Cluster expansion of a lattice gas on the chain: how to share the energy among clusters

The infinite chain has a site at every integer x, and R is the distance between two sites. Each site has an occupation n = 0 or 1, and H = Σ V nᵢnⱼ + Σ W nᵢnⱼnₖ + Σ Y nᵢnⱼnₖnₗ − Σ μ nᵢ, counting each pair once, with couplings labelled by symmetry class. W acts on every image of the straight row 0, 1, 2 (1 per site). Y acts on every image of the straight row −1, 0, 1, 2 (1 per site).

class | R² | example | pairs per site
1 | 1 | 0 to 1 | 1
3 | 9 | 0 to 3 | 1

Bound the ground-state energy per site, E₀, for (V₁, V₃, W, Y, μ) = (3, 1, 1, 1, 9), (8, −3, 2, 1, 9) and (4, 1, 1, 1, 13).

Lower bounds given as decimals are rounded down. Gaps come from the printed bounds.

With spatial averages θ = ⟨n⟩, P = ⟨nᵢnⱼ⟩, T = ⟨nᵢnⱼnₖ⟩ and U = ⟨nᵢnⱼnₖnₗ⟩, the energy per site is E = V₁P₁ + V₃P₃ + WT + YU − μθ. If a cluster's energy ε averages to E over its symmetry images, then E₀ ≥ min ε. Equal shares divide each coefficient by the number of such terms in the cluster. Optimized shares, from a linear program, move weight between terms that are congruent under the lattice's symmetries. Consistent marginals also allow differences of congruent products that are not in H, which average to zero too. Every bound is checked exactly on all states. The clusters need not be nested, and a site's letter also stands for its value.

sites | cluster | terms in θ, P₁, P₃, T, U | states up to symmetry
4 | a at −1, b at 0, c at 1, d at 2 | 4, 3, 1, 2, 1 | 10
5 | a at −1, b at 0, c at 1, d at 2, e at 3 | 5, 4, 2, 3, 2 | 20
7 | a at −2, b at −1, c at 0, d at 1, e at 2, f at 3, g at 4 | 7, 6, 4, 5, 4 | 72
9 | a at −3, b at −2, c at −1, d at 0, e at 1, f at 2, g at 3, k at 4, l at 5 | 9, 8, 6, 7, 6 | 272
11 | a at −4, b at −3, c at −2, d at −1, e at 0, f at 1, g at 2, k at 3, l at 4, m at 5, o at 6 | 11, 10, 8, 9, 8 | 1056

The 4-site cluster can be checked by hand. The table below lists its states up to symmetry, with their sums of the terms in θ, P₁, P₃, T, U, and their energies.
For (3, 1, 1, 1, 9), equal shares for (θ, P₁, P₃, T, U) are (−9/4, 1, 1, 1/2, 1), which gives ε₁ ≥ −19/4. Adding (1/4)(a + d) − (1/4)(b + c), which averages to 0, gives ε₁′ ≥ −9/2.
For (8, −3, 2, 1, 9), equal shares are (−9/4, 8/3, −3, 1, 1), which gives ε₂ ≥ −15/2. Adding (7/4)(a + d) − (7/4)(b + c), which averages to 0, gives ε₂′ ≥ −16/3.
For (4, 1, 1, 1, 13), equal shares are (−13/4, 4/3, 1, 1/2, 1), which gives ε₃ ≥ −89/12. Adding (5/12)(a + d) − (5/12)(b + c), which averages to 0, gives ε₃′ ≥ −7.

abcd | sums of its terms | 4ε₁ | 2ε₁′ | 12ε₂ | 6ε₂′ | 12ε₃ | 6ε₃′
0000 | 0, 0, 0, 0, 0 | 0 | 0 | 0 | 0 | 0 | 0
0001 | 1, 0, 0, 0, 0 | −9 | −4 | −27 | −3 | −39 | −17
0010 | 1, 0, 0, 0, 0 | −9 | −5 | −27 | −24 | −39 | −22
0011 | 2, 1, 0, 0, 0 | −14 | −7 | −22 | −11 | −62 | −31
0101 | 2, 0, 0, 0, 0 | −18 | −9 | −54 | −27 | −78 | −39
0110 | 2, 1, 0, 0, 0 | −14 | −8 | −22 | −32 | −62 | −36
0111 | 3, 2, 0, 1, 0 | −17 | −9 | −5 | −13 | −79 | −42
1001 | 2, 0, 1, 0, 0 | −14 | −6 | −90 | −24 | −66 | −28
1011 | 3, 1, 1, 0, 0 | −19 | −9 | −85 | −32 | −89 | −42
1111 | 4, 3, 1, 2, 1 | −12 | −6 | −12 | −6 | −72 | −36

For (3, 1, 1, 1, 9), take particles only where x ≡ 0 mod 2 (2-site cell). Its moments (θ, P₁, P₃, T, U) are (1/2, 0, 0, 0, 0), so E₀ ≤ −9/2. The table gives a lowest state of each cluster under equal shares, and its lower bounds. Gaps, in brackets, are relative to the ordering energy (a uniformly random configuration’s energy minus this one’s), −53/16 + 9/2 = 19/16. Consistent marginals gain nothing over optimized shares on these clusters.

sites | lowest state | equal | optimized
4 | 1011 | −19/4 (21%) | −9/2
5 | 10101 | −27/5 (76%) | −9/2
7 | 1010101 | −36/7 (54%) | −9/2
9 | 101010101 | −5 (42%) | −9/2
11 | 10101010101 | −54/11 (34%) | −9/2

So E₀ = −9/2. On 4 sites equal shares pick 1011, which, averaged over the cluster's symmetries, gives ⟨b⟩ = 1/2 but ⟨a⟩ = 1, although these are congruent.

For (8, −3, 2, 1, 9), take vacancies only where x ≡ 0 mod 3 (3-site cell). Its moments are (2/3, 1/3, 2/3, 0, 0), so E₀ ≤ −16/3. Gaps, in brackets, are relative to the ordering energy, −47/16 + 16/3 = 115/48. Consistent marginals gain nothing over optimized shares on these clusters.

sites | lowest state | equal | optimized
4 | 1001 | −15/2 (90%) | −16/3
5 | 11011 | −31/5 (36%) | −16/3
7 | 1011011 | −505/84 (28%) | −16/3
9 | 101101101 | −6 (28%) | −16/3
11 | 10101101101 | −619/110 (12%) | −16/3

So E₀ = −16/3.

For (4, 1, 1, 1, 13), take vacancies only where x ≡ 0 mod 4 (4-site cell). Its moments are (3/4, 1/2, 1/2, 1/4, 0), so E₀ ≤ −7. Gaps, in brackets, are relative to the ordering energy, −81/16 + 7 = 31/16. Consistent marginals gain nothing over optimized shares on these clusters.

sites | lowest state | equal | optimized
4 | 1011 | −89/12 (22%) | −7
5 | 10101 | −39/5 (41%) | −7
7 | 1110111 | −7.577 (30%) | −7
9 | 111010111 | −472/63 (25%) | −7
11 | 11101110111 | −7.404 (21%) | −7

So E₀ = −7.

The linear programs for the two largest clusters took 0.2 s on 9 sites and 1 s on 11 sites.